A two-dimensional donor in a disc with a harmonic potential: Temple and Lehmann bounds

In effective atomic units, H = −½∇² − 2/r + ½r² acts in the 2D continuum region r < 1.5, with ψ = 0 at r = 1.5. States go as e^(imφ). Enclose E, the second level with m = −1. Levels are counted within that sector.

Bounds, including intermediate ones, are rounded outwards (lower ones down, upper ones up). Gaps and percentages come from the printed numbers.

If E < ρ ≤ E₃, the third level, then (H − E)(H − ρ) ≥ 0. That gives Temple's E ≥ ⟨H⟩ − variance/(ρ − ⟨H⟩) whenever ⟨H⟩ < ρ. The term ½r² is at least 0. Removing the wall at r = 1.5 lowers every level, to the Coulomb level n = 1 + 5/2 = 7/2, so E₃ ≥ −2²/(2·3.5²) ≥ −0.1633. A share 0.2 of the kinetic energy holds −2/r above its level n = 3/2, −(8/9)/0.2. The other 0.8 sees the empty cavity, whose third level exceeds 22.99, so E₃ ≥ 0.8·22.99 − (8/9)/0.2 ≥ 13.94. The tangent 2/r ≤ (3/8)/r² + 8/3 turns the empty cavity's Bessel order 1 into 1/2. That function's third positive zero exceeds 9.424, so E₃ ≥ 9.424²/4.5 − 8/3 ≥ 17.06. Rounding down, take ρ = 17.

Put r = 1.5x and write the radial function as r f(x). On 0 < x < 1,
  Hf = [−16x f″ − 48f′ − (96 − 81x³)f]/(72x).
The measure is x³ dx, and f needs f(1) = 0. The first three basis functions are
  f₁ = 1 − x,  Hf₁ = −(2/3)/x + 4/3 + (9/8)x² − (9/8)x³
  f₂ = x − x²,  Hf₂ = −(2/3)/x + 4/9 + (4/3)x + (9/8)x³ − (9/8)x⁴
  f₃ = x² − x³,  Hf₃ = −16/9 + 2x + (4/3)x² + (9/8)x⁴ − (9/8)x⁵
i, j | ⟨fᵢ, fⱼ⟩ | ⟨fᵢ, Hfⱼ⟩ | ⟨Hfᵢ, Hfⱼ⟩
1, 1 | 1/60 | 359/20160 | 47909/483840
1, 2 | 1/105 | 157/10080 | 267079/1995840
2, 2 | 1/168 | 989/60480 | 502127/2661120
1, 3 | 1/168 | 17/1344 | 163931/1140480
2, 3 | 1/252 | 1201/83160 | 173959/823680
3, 3 | 1/360 | 503/36960 | 2899573/11531520

The 2×2 secular equation 10368ε² − 99816ε + 59263 = 0 has roots 0.63570 and 8.9917 (rounded up), so E ≤ 8.9917. Lehmann's vector, which maximizes the Temple bound, is near
  f = f₁ − 2f₂ = 1 − 3x + 2x²,
  Hf = (2/3)/x + 4/9 − (8/3)x + (9/8)x² − (27/8)x³ + (9/4)x⁴,
with ⟨H⟩ = 1265/144 ≈ 8.78 and variance 56.60. Subtracting 56.60/8.22 ≈ 6.89 gives E ≥ 1.89.
The 3×3 secular equation ε³ − 31.8939ε² + 203.130ε − 114.684 ≈ 0 has roots 0.62465, 7.8344 and 23.435 (rounded up), so E ≤ 7.8344. Lehmann's vector is near
  f = 12f₁ − 34f₂ + 19f₃ = 12 − 46x + 53x² − 19x³,
  Hf = (44/3)/x − 296/9 − (22/3)x + (233/6)x² − (207/4)x³ + (477/8)x⁴ − (171/8)x⁵,
with ⟨H⟩ = 86483/11044 ≈ 7.8308 and variance 5.338. Subtracting 5.338/9.169 ≈ 0.5822 gives E ≥ 7.248.

More polynomials close the gap, which is given relative to Δ = E₃ − E ≈ 11.6:
functions | Ritz upper | Temple with Ritz's vector | Lehmann lower | gap/Δ | seconds
2 | 9.0 | 1.7 | 1.9 | 0.61 | 0.002
3 | 7.84 | 7.24 | 7.25 | 0.051 | 0.003
4 | 7.74 | 7.39 | 7.63 | 0.0095 | 0.004
5 | 7.7128 | 7.7078 | 7.7100 | 2.4e-4 | 0.006
7 | 7.7124334 | 7.7124255 | 7.7124295 | 3.4e-7 | 0.01
9 | 7.7124332253 | 7.7124332061 | 7.7124332196 | 4.9e-10 | 0.02

The lower bound that each floor gives, with three functions (the last is min Hψ/ψ for a polynomial with two nodes):
floor | ρ | Lehmann
free atom | −0.1633 | no bound
shared kinetic energy | 13.94 | 6.967
inverse-square tangent | 17.06 | 7.261
local energy | 19.3 | 7.374
At ρ = 17, raising the lower bound from 7.25 to 7.7124332196 closes 78% of the 3-function gap.

Local-energy bounds on the same level with ∂ψ/∂r = −σψ at r = 1.5:
σ | lower | upper
0 | 3.455 | 3.456
0.7 | 4.003 | 4.004
7 | 6.319 | 6.320
∞ (ψ = 0) | 7.712 | 7.713